A sum of squares for a multi-spin Ising model in a transverse field on an infinite chain of corner-sharing squares

Each site has a spin ½ with Pauli matrices X, Y, Z, and a string is a product of these. H is the sum of h over all shifts of the site numbers by multiples of 3. Enclose the ground-state energy per cell, e₀, for
  (a) h = 3Z₁Z₂Z₃Z₄ − X₁ − 3X₂ − 3X₃
  (b) h = −Z₁Z₂Z₃Z₄ − 2X₁ − 4X₂ − 4X₃
  (c) h = −Z₁Z₂Z₃Z₄ − 3X₁ − 2X₂ − 5X₃

Bounds are rounded outwards (lower ones down, upper ones up). Unless stated otherwise, percentages come from the rounded numbers as printed.

(a) Giving each term its own lowest eigenvalue, e₀ ≥ −10. The aim is to write the energy as a constant plus squares A†A, whose means cannot be negative. H is unchanged by shifts. Average the ground state over them, and write ≃ between operators that then have equal means. In A†A, two strings with real coefficients leave a cross term only if they commute, and a relative factor i reverses that. Take
  A₁ = X₁ − X₂
    A₁² = 2 − 2X₁X₂
  A₂ = 8 + 3Z₁Z₂Z₃Z₄ − X₁ − 3X₂ − 3X₃
    A₂² = 92 + 48Z₁Z₂Z₃Z₄ − 16X₁ − 48X₂ − 48X₃ + 6X₁X₂ + 6X₁X₃ + 18X₂X₃
Let W = 3A₁² + A₂², and compare it with the energy term by term:
operator | coefficient in W | in 16h
Z₁Z₂Z₃Z₄ | 48 | 48
X₁ | −16 | −16
X₂ | −48 | −48
X₃ | −48 | −48
X₁X₂ | 3·(−2) + 6 = 0 | 0
X₁X₃ | 6 | 0
X₂X₃ | 18 | 0
1 | 3·2 + 92 = 98 | 0
So 16h ≃ W − 98 − 6X₁X₃ − 18X₂X₃. As ⟨W⟩ ≥ 0 and no string's mean exceeds 1 in size, e₀ ≥ (−98 − 6 − 18)/16 = −61/8 = −7.625.

For an upper bound, start from the state with X₁ = X₂ = X₃ = 1, repeated every three sites. With c = cos θ and s = sin θ, U = exp(iθG/2) has U†PU = cP + i·sPG if P anticommutes with G. Apply U, with all its repeats, for
  G = Z₁Z₂Y₃Z₄, c₁ = 12/13, s₁ = −5/13
Only products of the fixed strings have nonzero means in the starting state, so ⟨Z₁Z₂Z₃Z₄⟩ = s₁ = −5/13, ⟨X₁⟩ = c₁² = 144/169, ⟨X₂⟩ = ⟨X₃⟩ = c₁ = 12/13. This gives ⟨h⟩ = 3·(−5/13) − 144/169 − 3·(12/13) − 3·(12/13) = −1275/169 ≤ −7.5443.

Hence −7.625 ≤ e₀ ≤ −7.5443, a gap of 1.1% of the trial energy's depth below the spectrum's mean (at 0). A ring of 12 sites gives −7.549 (uncertified). Of the unrounded lower bound's slack in that ring, in shares rounded to add up, the squares in turn hold 33%, 35%, and the leftover terms 32%.

(b) Term by term, e₀ ≥ −11. Average as before. Take
  A₁ = 10 − Z₁Z₂Z₃Z₄ − 2X₁ − 4X₂ − 4X₃
    A₁² = 137 − 20Z₁Z₂Z₃Z₄ − 40X₁ − 80X₂ − 80X₃ + 16X₁X₂ + 16X₁X₃ + 32X₂X₃
Let W = A₁²:
operator | in W | in 20h
Z₁Z₂Z₃Z₄ | −20 | −20
X₁ | −40 | −40
X₂ | −80 | −80
X₃ | −80 | −80
X₁X₂ | 16 | 0
X₁X₃ | 16 | 0
X₂X₃ | 32 | 0
1 | 137 | 0
So 20h ≃ W − 137 − 16X₁X₂ − 16X₁X₃ − 32X₂X₃. Thus e₀ ≥ (−137 − 16 − 16 − 32)/20 = −10.05.

For an upper bound, take the state with X₁ = X₂ = X₃ = 1, repeated every three sites. Only products of the fixed strings have nonzero means, so ⟨Z₁Z₂Z₃Z₄⟩ = 0. This gives ⟨h⟩ = −2 − 4 − 4 = −10.

Hence −10.05 ≤ e₀ ≤ −10, a gap of 0.50% of the trial energy's depth below the spectrum's mean (at 0). A ring of 12 sites gives −10.042.

(c) Term by term, e₀ ≥ −11. Average as before. Take
  A₁ = 10 − Z₁Z₂Z₃Z₄ − 3X₁ − 2X₂ − 5X₃
    A₁² = 139 − 20Z₁Z₂Z₃Z₄ − 60X₁ − 40X₂ − 100X₃ + 12X₁X₂ + 30X₁X₃ + 20X₂X₃
Let W = A₁²:
operator | in W | in 20h
Z₁Z₂Z₃Z₄ | −20 | −20
X₁ | −60 | −60
X₂ | −40 | −40
X₃ | −100 | −100
X₁X₂ | 12 | 0
X₁X₃ | 30 | 0
X₂X₃ | 20 | 0
1 | 139 | 0
So 20h ≃ W − 139 − 12X₁X₂ − 30X₁X₃ − 20X₂X₃. Thus e₀ ≥ (−139 − 12 − 30 − 20)/20 = −10.05.

For an upper bound, take the state with X₁ = X₂ = X₃ = 1, repeated every three sites. Then ⟨Z₁Z₂Z₃Z₄⟩ = 0. This gives ⟨h⟩ = −3 − 2 − 5 = −10.

Hence −10.05 ≤ e₀ ≤ −10, a gap of 0.50% of the trial energy's depth below the spectrum's mean (at 0). A ring of 12 sites gives −10.038.